Density-matrix bounds for methyldiazene (CH₃NNH) as the N1–N2 bond stretches, (8e, 8o)

The model geometry is Cs, with these bond lengths in Å: N1–N2 1.23; C–N2 1.45; N1–H1 1.03; C–H2 1.10; C–H3, C–H4 1.10. Angles: N1–N2–C 113°, H2–C–N2 113°, H3–C–N2 108°, H1–N1–N2 107°. Dihedrals: H3–C–N2–N1 −122°, N1–N2–C–H2 0°, H1–N1–N2–C 180°. From there N1–N2 is set to r = 1, 1.23, 1.5, 1.8, 2.1, 2.5 and 3.1 Å, the pieces moving rigidly. At each point H is the Coulomb Hamiltonian of 8 electrons in the 8 natural orbitals of a ¹A′ CASSCF/cc-pVDZ solution, with 8 inner orbitals (8 a′) kept full. This finite model is defined by its integrals in double precision, and its lower bounds say nothing about the continuum.

Orbitals at 1.23 Å (Cs labels; main atomic weights):
1 (a′): σ(C–H3, C–H4); H3/H4 1s 42%, C 2p 32%
2 (a″): σ(C–H3, C–H4); C 2p 55%, H3/H4 1s 42%
3 (a′): σ(N1–N2); N1 2p 44%, N2 2p 43%
4 (a″): π(N1–N2); N1 2p 51%, N2 2p 46%
5 (a″): π*(N1–N2); N2 2p 49%, N1 2p 48%
6 (a′): σ*(N1–N2); N1 2p 33%, N2 2p 31%, N2 2s 15%
7 (a′): σ*(C–H3, C–H4); H3/H4 1s 49%, C 2s 24%
8 (a″): σ*(C–H3, C–H4); H3/H4 1s 53%, C 2p 40%

E(r) is H's lowest singlet eigenvalue, in millihartree (mEh) from −149.044 hartree. The correlation energy will mean its depth below the restricted Hartree–Fock solution of H that is reached from Φ, the closed-shell determinant of these orbitals with most weight in that state. How do the lower bounds hold up along this path, and do MP2 or coupled cluster fall below them?

Energy bounds are rounded outwards (lower ones down, upper ones up), and MP2, CCSD and CCSD(T) energies towards E. The bounds' gaps, and the percentages that follow, come from the printed numbers.

⟨H⟩ is linear in the one- and two-electron density matrices (the moments), so its minimum under conditions that every state obeys is a lower bound, here certified in interval arithmetic. The minimizing moments are called the optimum. With annihilators a, occupations n = a†a and their total N, ⟨B†B⟩ ≥ 0 for any linear combination B of monomials aa (D), a†a† (Q) or a†a (G). For aaa (T1) or a†aa (T2), the three-electron terms cancel in ⟨B†B + BB†⟩ ≥ 0. The moments are spin-invariant, and obey the sum rules ⟨X(N − 8)⟩ = ⟨XS_z⟩ = 0 for X = 1 or a†a.

Full CI gives the trial state Ψ (¹A′), which is numerically exact, so the gaps below are the lower bounds' own slack.
r | natural occupations | weight of Φ | correlation energy | E ≤
1 Å | 1.99 1.98 1.98 1.96 0.04 0.02 0.02 0.01 | 0.96 | 85.3 | 45.410
1.23 Å | 1.98 1.98 1.98 1.92 0.08 0.02 0.02 0.02 | 0.93 | 114 | −114.411
1.5 Å | 1.98 1.98 1.95 1.82 0.18 0.05 0.02 0.02 | 0.87 | 159 | −73.292
1.8 Å | 1.98 1.98 1.85 1.61 0.39 0.15 0.02 0.02 | 0.74 | 220 | −1.208
2.1 Å | 1.98 1.98 1.62 1.32 0.68 0.38 0.02 0.02 | 0.52 | 227 | 35.470
2.5 Å | 1.98 1.98 1.30 1.10 0.90 0.70 0.02 0.02 | 0.31 | 229 | 44.439
3.1 Å | 1.98 1.98 1.11 1.02 0.98 0.89 0.02 0.02 | 0.22 | 233 | 45.386

Lower bounds, with each gap as a share of the correlation energy:
r | DQ | DQG | DQG+T1 | DQG+T1+T2
1 Å | −128.4 (204%) | 42.60 (3.3%) | 44.828 (0.68%) | 45.379 (0.036%)
1.23 Å | −858 (652%) | −119.25 (4.2%) | −115.803 (1.2%) | −114.531 (0.11%)
1.5 Å | −1168 (688%) | −82.42 (5.7%) | −76.65 (2.1%) | −73.975 (0.43%)
1.8 Å | −1209 (549%) | −15.32 (6.4%) | −6.18 (2.3%) | −2.770 (0.71%)
2.1 Å | −1197 (543%) | 25.02 (4.6%) | 31.84 (1.6%) | 34.420 (0.46%)
2.5 Å | −1168 (529%) | 37.21 (3.2%) | 42.689 (0.76%) | 44.184 (0.11%)
3.1 Å | −1147 (512%) | 40.83 (2.0%) | 44.279 (0.48%) | 45.282 (0.045%)
mean seconds | 0.2 | 0.3 | 0.7 | 5.4

Next is the DQG optimum, uncertified. An eigenvalue is the least value of a condition's mean square over B with coefficients of norm 1 (– if above −10⁻⁵).
r | DQG gap | largest difference from Ψ's occupations | T1 eigenvalue | T2 eigenvalue | gap closed by T1
1 Å | 2.81 | 0.0023 | −0.0034 | −0.0099 | 79%
1.23 Å | 4.839 | 0.0068 | −0.0049 | −0.012 | 71%
1.5 Å | 9.128 | 0.016 | −0.011 | −0.016 | 63%
1.8 Å | 14.112 | 0.022 | −0.023 | −0.038 | 65%
2.1 Å | 10.45 | 0.019 | −0.031 | −0.048 | 65%
2.5 Å | 7.229 | 0.049 | −0.059 | −0.10 | 76%
3.1 Å | 4.556 | 0.028 | −0.057 | −0.095 | 76%

At 1.23 Å, Ψ has the leading weights |22220000⟩ 0.931, |22202000⟩ 0.033, |22111100⟩ 0.011 (digits are occupations of that point's natural orbitals, in order). The DQG optimum violates T1, for example on orbitals 2 [σ(C–H3, C–H4)] and 7, 8 [σ*(C–H3, C–H4)]. Take B₁ = a₇↓a₇↑a₂↑ and B₂ = a₈↓a₈↑a₂↑ (braces are anticommutators).
rounded mean of | Ψ | DQG
{B₁†, B₁} = n₂↑n₇↑n₇↓ + (1−n₂↑)(1−n₇↑)(1−n₇↓) = 1 − n₂↑ − n₇↑ − n₇↓ + n₂↑n₇↑ + n₂↑n₇↓ + n₇↑n₇↓ | 0.0087 | 0.0103
{B₂†, B₂} = n₂↑n₈↑n₈↓ + (1−n₂↑)(1−n₈↑)(1−n₈↓) | 0.0023 | 0.0005
{B₁†, B₂} = [n₂↑ + (1−n₂↑)]a†₇↑a†₇↓a₈↓a₈↑ = a†₇↑a†₇↓a₈↓a₈↑ | 0.0040 | 0.0041
In the last column the cross term's size exceeds the Cauchy–Schwarz limit √(0.0103×0.0005) = 0.0023. For B = B₁ − 2B₂, ⟨B†B + BB†⟩ = 0.0103 + 4×0.0005 − 4×0.0041 = −0.0041, against 0.0019 in Ψ. Alone, this 2×2 block gives E ≥ −119.22, closing 0.6% of the gap.

That optimum also violates T2, for example on orbitals 2 [σ(C–H3, C–H4)], 5 [π*(N1–N2)] and 8 [σ*(C–H3, C–H4)]. Take B₁ = a†₂↓a₈↑a₅↑ and B₂ = a†₅↓a₈↑a₂↑.
rounded mean of | Ψ | DQG
{B₁†, B₁} = (1−n₂↓)n₅↑n₈↑ + n₂↓(1−n₅↑)(1−n₈↑) = n₂↓ − n₂↓n₅↑ − n₂↓n₈↑ + n₅↑n₈↑ | 0.9472 | 0.9531
{B₂†, B₂} = n₂↑(1−n₅↓)n₈↑ + (1−n₂↑)n₅↓(1−n₈↑) | 0.0023 | −0.0003
{B₁†, B₂} = −[n₈↑ + (1−n₈↑)]a†₅↑a†₅↓a₂↓a₂↑ = −a†₅↑a†₅↓a₂↓a₂↑ | 0.0042 | 0.0296
The last column's −0.0003 for B₂ is already impossible, and the cross term makes it worse. For B = B₁ − 19B₂, ⟨B†B + BB†⟩ = 0.9531 − 361×0.0003 − 38×0.0296 = −0.2800, against 1.6179 in Ψ. Alone, this 2×2 block gains next to nothing.

At 1.8 Å, where the DQG gap is largest in mEh, Ψ has the leading weights |22220000⟩ 0.735, |22202000⟩ 0.152, |22111100⟩ 0.040. The DQG optimum violates T1, for example on orbitals 3 [σ(N1–N2)], 4 [π(N1–N2)], 5 [π*(N1–N2)] and 6 [σ*(N1–N2)]. Take B₁ = a₅↓a₄↑a₃↑ and B₂ = a₆↑a₃↓a₃↑.
rounded mean of | Ψ | DQG
{B₁†, B₁} = n₃↑n₄↑n₅↓ + (1−n₃↑)(1−n₄↑)(1−n₅↓) = 1 − n₃↑ − n₄↑ − n₅↓ + n₃↑n₄↑ + n₃↑n₅↓ + n₄↑n₅↓ | 0.001 | 0.000
{B₂†, B₂} = n₃↑n₃↓n₆↑ + (1−n₃↑)(1−n₃↓)(1−n₆↑) | 0.001 | 0.000
{B₁†, B₂} = [n₃↑ + (1−n₃↑)]a†₄↑a†₅↓a₆↑a₃↓ = a†₄↑a†₅↓a₆↑a₃↓ | 0.001 | 0.010
In the last column B₁ has a mean square of about zero, which by Cauchy–Schwarz leaves no room for such a cross term. For B = B₁ − B₂, ⟨B†B + BB†⟩ = 0.000 + 0.000 − 2×0.010 = −0.020, against 0.000 in Ψ. Alone, this 2×2 block gives E ≥ −14.11, closing 8.6% of the gap.

That optimum also violates T2, for example on orbitals 3 [σ(N1–N2)], 4 [π(N1–N2)] and 6 [σ*(N1–N2)]. Take B₁ = a†₆↓a₆↑a₃↑ and B₂ = a†₄↓a₄↑a₃↑.
rounded mean of | Ψ | DQG
{B₁†, B₁} = n₃↑n₆↑(1−n₆↓) + (1−n₃↑)(1−n₆↑)n₆↓ = n₆↓ + n₃↑n₆↑ − n₃↑n₆↓ − n₆↑n₆↓ | 0.015 | 0.004
{B₂†, B₂} = n₃↑n₄↑(1−n₄↓) + (1−n₃↑)(1−n₄↑)n₄↓ | 0.002 | −0.002
{B₁†, B₂} = [n₃↑ + (1−n₃↑)]a†₄↓a†₆↑a₆↓a₄↑ = a†₄↓a†₆↑a₆↓a₄↑ | 0.004 | 0.011
The last column's −0.002 for B₂ is already impossible, and the cross term makes it worse. For B = B₁ − B₂, ⟨B†B + BB†⟩ = 0.004 − 0.002 − 2×0.011 = −0.020, against 0.009 in Ψ. Alone, this 2×2 block gives E ≥ −14.55, closing 5.5% of the gap.

At 3.1 Å, Ψ has the leading weights |22111100⟩ 0.238, |22220000⟩ 0.219, |22202000⟩ 0.205. The DQG optimum violates T2, for example on orbitals 3 [σ(N1–N2)], 4 [π(N1–N2)], 5 [π*(N1–N2)] and 6 [σ*(N1–N2)]. Take B₁ = a†₅↓a₆↑a₄↑ and B₂ = a†₆↓a₆↑a₃↑.
rounded mean of | Ψ | DQG
{B₁†, B₁} = n₄↑(1−n₅↓)n₆↑ + (1−n₄↑)n₅↓(1−n₆↑) = n₅↓ − n₄↑n₅↓ + n₄↑n₆↑ − n₅↓n₆↑ | 0.376 | 0.486
{B₂†, B₂} = n₃↑n₆↑(1−n₆↓) + (1−n₃↑)(1−n₆↑)n₆↓ | 0.162 | 0.026
{B₁†, B₂} = −[n₆↑ + (1−n₆↑)]a†₄↑a†₆↓a₅↓a₃↑ = −a†₄↑a†₆↓a₅↓a₃↑ | −0.246 | −0.182
In the last column the cross term's size exceeds the Cauchy–Schwarz limit √(0.486×0.026) = 0.112. For B = B₁ + 2B₂, ⟨B†B + BB†⟩ = 0.486 + 4×0.026 − 4×0.182 = −0.138, against 0.040 in Ψ. Alone, this 2×2 block, the better of two tried, gives E ≥ 40.95, closing 2.6% of the gap.

MP2, CCSD (iterated from the CISD amplitudes) and CCSD(T) are floating-point values for the same H, on the restricted Hartree–Fock solution that Φ relaxes to. A value below a lower bound is marked with the first rung that shows it. A – means that the method was not run, the reference being too poor, or did not converge. Unmarked values lie above E.
r | HOMO–LUMO gap (hartree) | MP2 | CCSD | CCSD(T)
1 Å | 0.96 | 65.9 | 45.532 | 45.493
1.23 Å | 0.72 | −88.8 | −113.94 | −114.02
1.5 Å | 0.52 | −44.3 | −71.0 | −71.30
1.8 Å | 0.40 | 90.9 | 10.4 | −11.6 < DQG+T1
2.1 Å | 0.43 | 227.4 | 44.2 | −33.8 < DQG
2.5 Å | 0.48 | 245.3 | – | –
3.1 Å | 0.50 | 251.6 | – | –
CCSD(T) is below this H's exact energy at 1.8 Å and 2.1 Å, at 2.1 Å by at least 34.420 − (−33.8) = 68.22 mEh (30% of the correlation energy).

One point's lower bound and another's upper bound enclose E(3.1 Å) − E(1.23 Å), which the trial energies put at 159.797.
conditions | at least | at most | width over that
DQG | 40.83 − (−114.411) = 155.241 | 45.386 − (−119.25) = 164.636 | 5.9%
DQG+T1 | 44.279 − (−114.411) = 158.69 | 45.386 − (−115.803) = 161.189 | 1.6%
DQG+T1+T2 | 45.282 − (−114.411) = 159.693 | 45.386 − (−114.531) = 159.917 | 0.14%
DQG proves that 1.23 Å is the lowest of these points in this orbital space, whereas DQ cannot rule out 1 Å, 1.5 Å, 1.8 Å, 2.1 Å, 2.5 Å or 3.1 Å.